Moment hierarchy for the spin-1 Heisenberg model on the stacked kagome lattice, J = (1, 0.6)

Spins 1 sit on the infinite stacked kagome lattice (identical layers directly above each other). Its 3D cell has three sites (A1 to A3), and A2(0,1,0) is A2 shifted by (0,1,0) cells. Each cell's nine bonds form two symmetry classes:
class 1, J₁ = 1: A1–A2, A1–A2(0,1,0), A1–A3, A1–A3(−1,1,0), A2–A3, A2–A3(−1,0,0) (in a layer, making sheets)
class 2, J₂ = 0.6: A1–A1(0,0,1), A2–A2(0,0,1), A3–A3(0,0,1) (between layers, making chains)
H = Σ J Sᵢ·Sⱼ counts each bond once, with ħ = 1. Bound the ground-state energy per site, e.

Bounds and proved ranges are rounded outwards (lower ends down, upper ends up), and a tiny safety margin can shift even round values. Gaps and percentages come from the printed numbers.

Let c₁, c₂ be the means of ⟨S·S⟩ over each class. Then e = 2c₁ + 0.6 c₂. Squares give a first bound. Their four-spin terms cancel by S×S = iS, and an unbonded pair is given its extreme S·S.
Let S be A1's spin, and L₁ the sum over A2, A2(0,1,0), A3, A3(−1,1,0) and L₂ the sum over A1(0,0,1), A1(0,0,−1). For U = −5.38 S − 0.99 L₁ − 0.67 L₂ + iS×(L₁ + 0.66 L₂) and V = 5.38 + S·(L₁ + 0.66 L₂),
  0 ≤ U†·U + V² = 86.8332 + 29.1924 S·L₁ + 20.0924 S·L₂ + 2.9801 L₁² + 3.9666 L₁·L₂ + 1.3201 L₂².
On average S·L₁ = 4c₁, S·L₂ = 2c₂, L₁² ≤ 16 + 4c₁, L₁·L₂ ≤ 8 and L₂² ≤ 6, so 128.69 c₁ + 40.1848 c₂ ≥ −174.1682.
Multiplying by 0.01554 gives e ≥ −2.70658 + R, with the remainder R = 0.00016 c₁ − 0.02448 c₂ (rounded away from zero). Since c₁ ≥ −2 and c₂ ≤ 1, R ≥ −0.0248. So e ≥ −2.7314.

Any state bounds e from above. These repeat a unit along the given cell vectors, perhaps with commuting or disjoint gates on top, so that interval arithmetic can evaluate them on the infinite lattice.
optimized unit | repeated by | e ≤
six unentangled spins | (1,0,0) (0,1,0) (0,0,2) | −1.6 + 10⁻⁶
six spins with 18 commuting gates exp(−iθSᶻSᶻ), one a bond, in local axes | (1,0,0) (0,1,0) (0,0,2) | −1.8235
two 9-site clusters | (1,0,2) (1,−1,−2) (0,1,−2) | −1.7263
one 6-site cluster joined by two 3-site gates | (1,0,0) (0,1,0) (0,0,2) | −1.8282

The matrix ⟨P†Q⟩ over any list of operators is positive semidefinite in every state. A ground state averaged over symmetries keeps its energy, so entries can be equated under translations and 24 point operations, and many vanish or coincide by spin symmetries and time reversal. Optimizing over the remaining entries, or moments, is a semidefinite program, whose dual certificate is verified in interval arithmetic. The list is centred on A1, with 1 included, and reach is the sum of an operator's sites' distances from the centre, in bonds. For example, with A1, A2, A1(0,0,1) as sites 0 to 2, the matrix's real part, summed over components, includes
P \ Q | S₀ | S₁ | S₂ | iS₀×S₁ | iS₀×S₂
S₀ | 2 | c₁ | c₂ | −c₁ | −c₂
S₁ | c₁ | 2 | ⟨S₁·S₂⟩ | c₁ | 0
S₂ | c₂ | ⟨S₁·S₂⟩ | 2 | 0 | c₂
iS₀×S₁ | −c₁ | c₁ | 0 | 4 − c₁ − ⟨(S₀·S₁)²⟩ | 2⟨S₁·S₂⟩ − Re⟨(S₀·S₁)(S₀·S₂)⟩
iS₀×S₂ | −c₂ | 0 | c₂ | 2⟨S₁·S₂⟩ − Re⟨(S₀·S₁)(S₀·S₂)⟩ | 4 − c₂ − ⟨(S₀·S₂)²⟩

rung | operators added (how many) | moments | e ≥ | relative gap to −1.8282 | uncertified c₁, c₂ | seconds
1 | Sᵢ to reach 1 (7) | 6 | −3.2001 | 75% | −1.00, −2.00 | <0.1
2 | Sᵢ to reach 3 (65) | 60 | −3.2001 | 75% | −1.00, −2.00 | <0.1
3 | Sᵢ·Sⱼ on bonds to reach 4 (42) | 129 | −3.2001 | 75% | −1.00, −2.00 | <0.1
4 | Sᵢ×Sⱼ on bonds to reach 5 (108) | 490 | −2.0645 | 13% | −0.70, −1.11 | 0.6
5 | rank-2 SᵢSⱼ on bonds to reach 4 (42) | 490 | −2.0645 | 13% | −0.70, −1.11 | 0.9
6 | products of spins two steps apart to reach 2 (93) | 1107 | −2.0353 | 11% | −0.69, −1.08 | 2
7 | three-spin products to reach 2 (60) | 1288 | −2.0111 | 10% | −0.68, −1.09 | 3
8 | Sᵢ·Sⱼ on bonds to reach 7 (260); rank-2 SᵢSⱼ on bonds to reach 6 (130); products of spins two steps apart to reach 4 (453); three-spin products to reach 4 (260) | 6725 | −1.9860 | 8.6% | −0.67, −1.09 | 130
Rank 2 is the symmetric traceless part of the tensor product, and pairs two steps apart get all three products. Three-spin products live on connected triples, as Sᵢ(Sⱼ·Sₖ) and Sᵢ·(Sⱼ×Sₖ). The levels of a two-arm star require 2c₂ ≥ −3, but rungs 1, 2 and 3 have −4.00, −4.00 and −4.00. Rung 4 has −2.22.

Starting from rung 7's −2.0111, each group of operators is either dropped or extended by one shell, and the extensions' gains were used to choose rung 8:
operators | e ≥ if dropped | next reach (how many) | moments | e ≥ if extended
Sᵢ | −2.1190 | 4 (137) | 1765 | −2.0098
Sᵢ·Sⱼ on bonds | −2.0359 | 5 (108) | 1551 | −2.0106
Sᵢ×Sⱼ on bonds | −2.1307 | 6 (130) | 1458 | −2.0110
rank-2 SᵢSⱼ on bonds | −2.0111 | 5 (108) | 1551 | −2.0111
products of spins two steps apart | −2.0313 | 3 (141) | 1576 | −2.0082
three-spin products | −2.0353 | 3 (164) | 1978 | −1.9975
Dropping Sᵢ×Sⱼ on bonds costs most, 0.1196 or 65% of that rung's gap. Of the extensions that were run, that of three-spin products gains most, 0.0136 or 7.4% of that rung's gap.

Rung 8 raises the −2.7314 worked out above to −1.9860, with a separate certificate that isn't printed. So −1.9860 ≤ e ≤ −1.8282, which is 0.2282 to 0.3860 below the unentangled state's −1.6. Diagonalizing 12 sites with periods (1,0,1) (1,−1,−1) (0,1,−2) gives an uncertified −1.7061, which the upper bound rules out for the infinite lattice. Minimizing and maximizing a mean under rung 7 and e ≤ −1.8282 bounds it too.
symmetry-averaged mean | rung 8, uncertified | best trial state | proved range
c₁ | −0.666 | −0.623 | −0.751 to −0.507
c₂ | −1.091 | −0.969 | −1.355 to −0.545 (valid, but the solve stopped short)
S·S on A1–A2(0,0,1) (2 steps) | 0.460 | not run | 0.226 to 0.547 (valid, but the solve stopped short)
S·S on A1–A2(1,0,0) (2 steps) | 0.245 | not run | −0.612 to 0.996
S·S on A1–A1(1,0,0) (3 steps) | −0.171 | not run | ≥ −1.378
S·S on A1–A2(1,0,1) (3 steps) | −0.228 | not run | −1.121 to 0.694
S·S on A1–A1(1,0,1) (4 steps) | 0.171 | not run | not run

At other values of J₂, rung 7 and a state with commuting gates, its repeating unit and angles chosen afresh for each row, give these bounds, beside the rung's uncertified means:
J₂ | e ≥ | e ≤ | relative gap | c₁ | c₂ | S·S on A1–A2(0,0,1)
0 | −1.5210 | −1.2568 | 21% | −0.76 | 0.00 | 0.00
0.2 | −1.6240 | −1.4270 | 14% | −0.73 | −0.77 | 0.37
0.4 | −1.8023 | −1.6177 | 11% | −0.70 | −0.98 | 0.44
0.8 | −2.2369 | −2.0402 | 9.6% | −0.65 | −1.16 | 0.48
1 | −2.4739 | −2.2650 | 9.2% | −0.63 | −1.21 | 0.48
1.4 | −2.9692 | −2.7309 | 8.7% | −0.60 | −1.26 | 0.48